An expectation value from energy bounds for a three-term power-law potential in three dimensions

(a) A particle in three dimensions has H = −∇² + V with V = r⁴/4 − 2r + 2/r² (ħ²/2m = 1). E₀ is its lowest energy. Enclose ⟨r⟩₀, the average in the eigenstate of energy E₀.
(b) As in (a), with V = r⁴/2 − 2r + 2/r².
(c) As in (a), with V = 4r⁴ − 2r + 2/r².

Bounds are rounded outwards (lower ones down, upper ones up). Gaps and percentages come from the rounded numbers as printed.

(a) The ground state has no node, so work among radial states. Here ∇²ψ = ψ″ + 2ψ′/r, with weight r².

If H + λO ≥ e, then E₀ + λ⟨O⟩₀ ≥ e. With an upper bound on E₀, each sign of λ bounds ⟨O⟩₀ from one side. Here O = r. The state ψ = r e^(−a²r²/2) has ⟨rⁿ⁺²⟩/⟨rⁿ⟩ = (n + 5)/(2a²) and ⟨r⟩ = 8/(3√π·a), and kinetic energy 7a²/6. So ⟨H⟩ = 7a²/6 + 35/(16a⁴) − 16/(3√π·a) + 4a²/3, which has a minimum near a = 1.02, and a = 1 gives E₀ ≤ 7/6 + 35/16 − 16/(3√π) + 4/3 = 75/16 − 16/(3√π) < 1.68. That decimal is used below.

For real W(r), integrating ‖ψ′ + Wψ‖² by parts gives H = A†A + U, with A = d/dr + W and U = V + div W − W², where div W = W′ + 2W/r (it is enough to treat ψ that vanish near r = 0). As A†A ≥ 0, H ≥ inf U, and a number lies under U if the difference can be written with no negative term.

With λ = 2, V becomes r⁴/4 + 2/r². For W = 29r/15 − 11/6,
  div W = 29/5 − 11/(3r) and W² = 841r²/225 − 319r/45 + 121/36
  U = r⁴/4 − 841r²/225 + 319r/45 + 439/180 − 11/(3r) + 2/r²
  r²(U − 64/15) = r⁶/4 − 841r⁴/225 + 319r³/45 − 329r²/180 − 11r/3 + 2 = (r − 5/6)²[(r − 11/6)²(r²/4 + 4r/3 + 499/600) + 4r/675 + 971/129600] + 95r/15552 + 10003/186624 ≥ 0
so H + 2O ≥ 64/15 > 4.266. Hence ⟨O⟩₀ ≥ (64/15 − 1.68)/2 = 97/75 > 1.293.

With λ = −2, V becomes r⁴/4 − 4r + 2/r². For W = 7r²/16 − 1/r,
  div W = 7r/4 − 1/r² and W² = 49r⁴/256 − 7r/8 + 1/r²
  U = 15r⁴/256 − 11r/8
  U + 121/64 = 15r⁴/256 − 11r/8 + 121/64 = (r − 11/6)²(15r²/256 + 55r/256 + 1699/3072) + (29/768)(r − 11/12)² ≥ 0
so H − 2O ≥ −121/64 > −1.891. Hence ⟨O⟩₀ ≤ (−121/64 − 1.68)/(−2) = 5713/3200 < 1.786.

So 1.293 ≤ ⟨r⟩₀ ≤ 1.786, a gap of 114% of the observable's standard deviation (0.432). Numerically (uncertified) ⟨r⟩₀ ≈ 1.5258. On the same scale the lower bound misses it by 54%, and the upper by 60%.

(b) The state ψ = r e^(−a²r²/2) has ⟨rⁿ⁺²⟩/⟨rⁿ⟩ = (n + 5)/(2a²) and ⟨r⟩ = 8/(3√π·a), and kinetic energy 7a²/6. So ⟨H⟩ = 7a²/6 + 35/(8a⁴) − 16/(3√π·a) + 4a²/3, which has a minimum near a = 1.17, and a = 7/6 gives E₀ ≤ 343/216 + 810/343 − 32/(7√π) + 49/27 < 3.19. That decimal is used below.

With λ = 3, V becomes r⁴/2 + r + 2/r². For W = 12r/5 − 47/25,
  div W = 36/5 − 94/(25r) and W² = 144r²/25 − 1128r/125 + 2209/625
  U = r⁴/2 − 144r²/25 + 1253r/125 + 2291/625 − 94/(25r) + 2/r²
  r²(U − 3293/500) = r⁶/2 − 144r⁴/25 + 1253r³/125 − 7301r²/2500 − 94r/25 + 2 = (r − 4/5)²[(r − 8/5)²(r²/2 + 12r/5 + 3/5) + (r − 299/250)² + 3637/31250] + 422/15625 ≥ 0
so H + 3O ≥ 3293/500 = 6.586. Hence ⟨O⟩₀ ≥ (3293/500 − 3.19)/3 = 283/250 = 1.132.

With λ = −3, V becomes r⁴/2 − 5r + 2/r². For W = 2r²/3 − 1/r,
  div W = 8r/3 − 1/r² and W² = 4r⁴/9 − 4r/3 + 1/r²
  U = r⁴/18 − r
  U + 5/4 = r⁴/18 − r + 5/4 = (r − 5/3)²(r²/18 + 5r/27 + 361/810) + (7/405)(r − 5/6)² ≥ 0
so H − 3O ≥ −5/4 = −1.25. Hence ⟨O⟩₀ ≤ (−5/4 − 3.19)/(−3) = 37/25 = 1.48.

So 1.132 ≤ ⟨r⟩₀ ≤ 1.480, a gap of 91% of the observable's standard deviation (0.382). Numerically (uncertified) ⟨r⟩₀ ≈ 1.3233. On the same scale the lower bound misses it by 50%, and the upper by 41%.

(c) The state ψ = r e^(−a²r²/2) has ⟨rⁿ⁺²⟩/⟨rⁿ⟩ = (n + 5)/(2a²) and ⟨r⟩ = 8/(3√π·a), and kinetic energy 7a²/6. So ⟨H⟩ = 7a²/6 + 35/a⁴ − 16/(3√π·a) + 4a²/3, which has a minimum near a = 1.71, and a = 5/3 gives E₀ ≤ 175/54 + 567/125 − 16/(5√π) + 100/27 < 9.68. That decimal is used below.

With λ = 9, V becomes 4r⁴ + 7r + 2/r². For W = 31r/6 − 8/3,
  div W = 31/2 − 16/(3r) and W² = 961r²/36 − 248r/9 + 64/9
  U = 4r⁴ − 961r²/36 + 311r/9 + 151/18 − 16/(3r) + 2/r²
  r²(U − 33/2) = 4r⁶ − 961r⁴/36 + 311r³/9 − 73r²/9 − 16r/3 + 2 = (r − 1/2)²[(r − 5/4)²(4r² + 14r + 41/9) + (1/2)(r − 5/8)² + 1973/12672] + (9/44)(r − 29/36)² ≥ 0
so H + 9O ≥ 33/2 = 16.5. Hence ⟨O⟩₀ ≥ (33/2 − 9.68)/9 = 341/450 > 0.757.

With λ = −9, V becomes 4r⁴ − 11r + 2/r². For W = 2r² − 9/(10r),
  div W = 8r − 9/(10r²) and W² = 4r⁴ − 18r/5 + 81/(100r²)
  U = 3r/5 + 29/(100r²)
  r²(U − 7/8) = 3r³/5 − 7r²/8 + 29/100 = (r − 1)²(3r/5 + 17/60) + (1/24)(r − 2/5)² ≥ 0
so H − 9O ≥ 7/8 = 0.875. Hence ⟨O⟩₀ ≤ (7/8 − 9.68)/(−9) = 587/600 < 0.979.

So 0.757 ≤ ⟨r⟩₀ ≤ 0.979, a gap of 83% of the observable's standard deviation (0.266). Numerically (uncertified) ⟨r⟩₀ ≈ 0.8977. On the same scale the lower bound misses it by 53%, and the upper by 31%.